A bound from hypervirial identities for a quadratic-plus-cubic potential in three dimensions

(a) A particle in three dimensions has H = −∇² + V with V = r³/4 − r²/4 (ħ²/2m = 1). E₀ is its lowest energy. Bound E₀ from below using only the relations between the moments of an eigenstate.
(b) E₀ is its lowest energy with angular momentum ℓ = 2. The rest is as in (a).
(c) E₀ is its lowest energy with angular momentum ℓ = 3. The rest is as in (a).

Bounds are rounded outwards (lower ones down, upper ones up). Gaps and percentages come from the rounded numbers as printed.

(a) The ground state has no node, so work among radial states. Here ∇²ψ = ψ″ + 2ψ′/r, with weight r².

In an eigenstate the commutator of H with rⁿ⁺¹ d/dr averages to zero. Eliminating ψ′² by the equation of motion leaves E⟨rⁿ⟩ = ⟨rⁿV + rⁿ⁺¹V′/(2n + 2)⟩ − (n(n − 1)/4)⟨rⁿ⁻²⟩. A combination of these reads E⟨w⟩ = ⟨wU⟩, and if its weight w(r) is positive then E ≥ inf U.

Here
  n = 0: E = ⟨5r³/8 − r²/2⟩
  n = 1: E⟨r⟩ = ⟨7r⁴/16 − 3r³/8⟩
  n = 2: E⟨r²⟩ = ⟨3r⁵/8 − r⁴/3 − 1/2⟩
  n = 3: E⟨r³⟩ = ⟨11r⁶/32 − 5r⁵/16 − 3r/2⟩
The weight w = r³ − 4r² + 4r + 1/3 = r(r − 2)² + 1/3 gives wU = 11r⁶/32 − 29r⁵/16 + 37r⁴/12 − 31r³/24 − r²/6 − 3r/2 + 2, and
  (3r³ − 12r² + 12r + 1)(U − 15/32) = 33r⁶/32 − 87r⁵/16 + 37r⁴/4 − 169r³/32 + 41r²/8 − 81r/8 + 177/32 = (r − 1)²[r(r − 2)²(33r/32 + 3/4) + (11/32)(r − 3)² + 39/16] + 3r³/32 ≥ 0
so E₀ ≥ 15/32 > 0.468.

Upper bound. The mean energy of any trial state is at least E₀. The state ψ = e^(−a²r²/2) has ⟨rⁿ⁺²⟩/⟨rⁿ⟩ = (n + 3)/(2a²) and ⟨r⟩ = 2/(√π·a), and kinetic energy 3a²/2. So ⟨H⟩ = 3a²/2 + 1/(√π·a³) − 3/(8a²), which has a minimum near a = 0.815, and a = 4/5 gives E₀ ≤ 24/25 + 125/(64√π) − 75/128 < 1.476.

So 0.468 ≤ E₀ ≤ 1.476, a gap of 67% of the zero-point energy (1.50). Numerically (uncertified) E₀ ≈ 1.4612. On the same scale the lower bound misses it by 66%, and the upper by 0.99%.

(b) Writing ψ = r²Yf(r), with Y a spherical harmonic, makes f a radial function in 7 dimensions, with ∇²f = f″ + 6f′/r and weight r⁶.

Eliminating f′² by the equation of motion leaves E⟨rⁿ⟩ = ⟨rⁿV + rⁿ⁺¹V′/(2n + 2)⟩ − (n(n − 5)(n + 5)/(4(n + 1)))⟨rⁿ⁻²⟩.

Here
  n = 1: E⟨r⟩ = ⟨7r⁴/16 − 3r³/8 + 3/r⟩
The weight w = r gives wU = 7r⁴/16 − 3r³/8 + 3/r, and
  r²(U − 15/8) = 7r⁵/16 − 3r⁴/8 − 15r²/8 + 3 = (r − 3/2)²(7r³/16 + 15r²/16 + 16r/9 + 4/3) + 29r³/576 + r²/64 ≥ 0
so E₀ ≥ 15/8 = 1.875.

Upper bound. The state f = e^(−a²r²/2) has ⟨rⁿ⁺²⟩/⟨rⁿ⟩ = (n + 7)/(2a²) and ⟨r⟩ = 16/(5√π·a), and kinetic energy 7a²/2. So ⟨H⟩ = 7a²/2 + 16/(5√π·a³) − 7/(8a²), which has a minimum near a = 0.888, and a = 7/8 gives E₀ ≤ 343/128 + 8192/(1715√π) − 8/7 < 4.232.

So 1.875 ≤ E₀ ≤ 4.232, a gap of 55% of the height above the bottom of the well (4.25). Numerically (uncertified) E₀ ≈ 4.2125. On the same scale the lower bound misses it by 55%, and the upper by 0.46%.

(c) Writing ψ = r³Yf(r), with Y a spherical harmonic, makes f a radial function in 9 dimensions, with ∇²f = f″ + 8f′/r and weight r⁸.

Eliminating f′² by the equation of motion leaves E⟨rⁿ⟩ = ⟨rⁿV + rⁿ⁺¹V′/(2n + 2)⟩ − (n(n − 7)(n + 7)/(4(n + 1)))⟨rⁿ⁻²⟩.

Here
  n = 1: E⟨r⟩ = ⟨7r⁴/16 − 3r³/8 + 6/r⟩
The weight w = r gives wU = 7r⁴/16 − 3r³/8 + 6/r, and
  r²(U − 25/8) = 7r⁵/16 − 3r⁴/8 − 25r²/8 + 6 = r(r − 5/3)²(7r²/16 + 13r/12 + 115/48) + (50/27)(r − 9/5)² + 5r/432 ≥ 0
so E₀ ≥ 25/8 = 3.125.

Upper bound. The state f = e^(−a²r²/2) has ⟨rⁿ⁺²⟩/⟨rⁿ⟩ = (n + 9)/(2a²) and ⟨r⟩ = 128/(35√π·a), and kinetic energy 9a²/2. So ⟨H⟩ = 9a²/2 + 32/(7√π·a³) − 9/(8a²), which has a minimum near a = 0.912, and a = 9/10 gives E₀ ≤ 729/200 + 32000/(5103√π) − 25/18 < 5.795.

So 3.125 ≤ E₀ ≤ 5.795, a gap of 46% of the height above the bottom of the well (5.81). Numerically (uncertified) E₀ ≈ 5.7734. On the same scale the lower bound misses it by 46%, and the upper by 0.37%.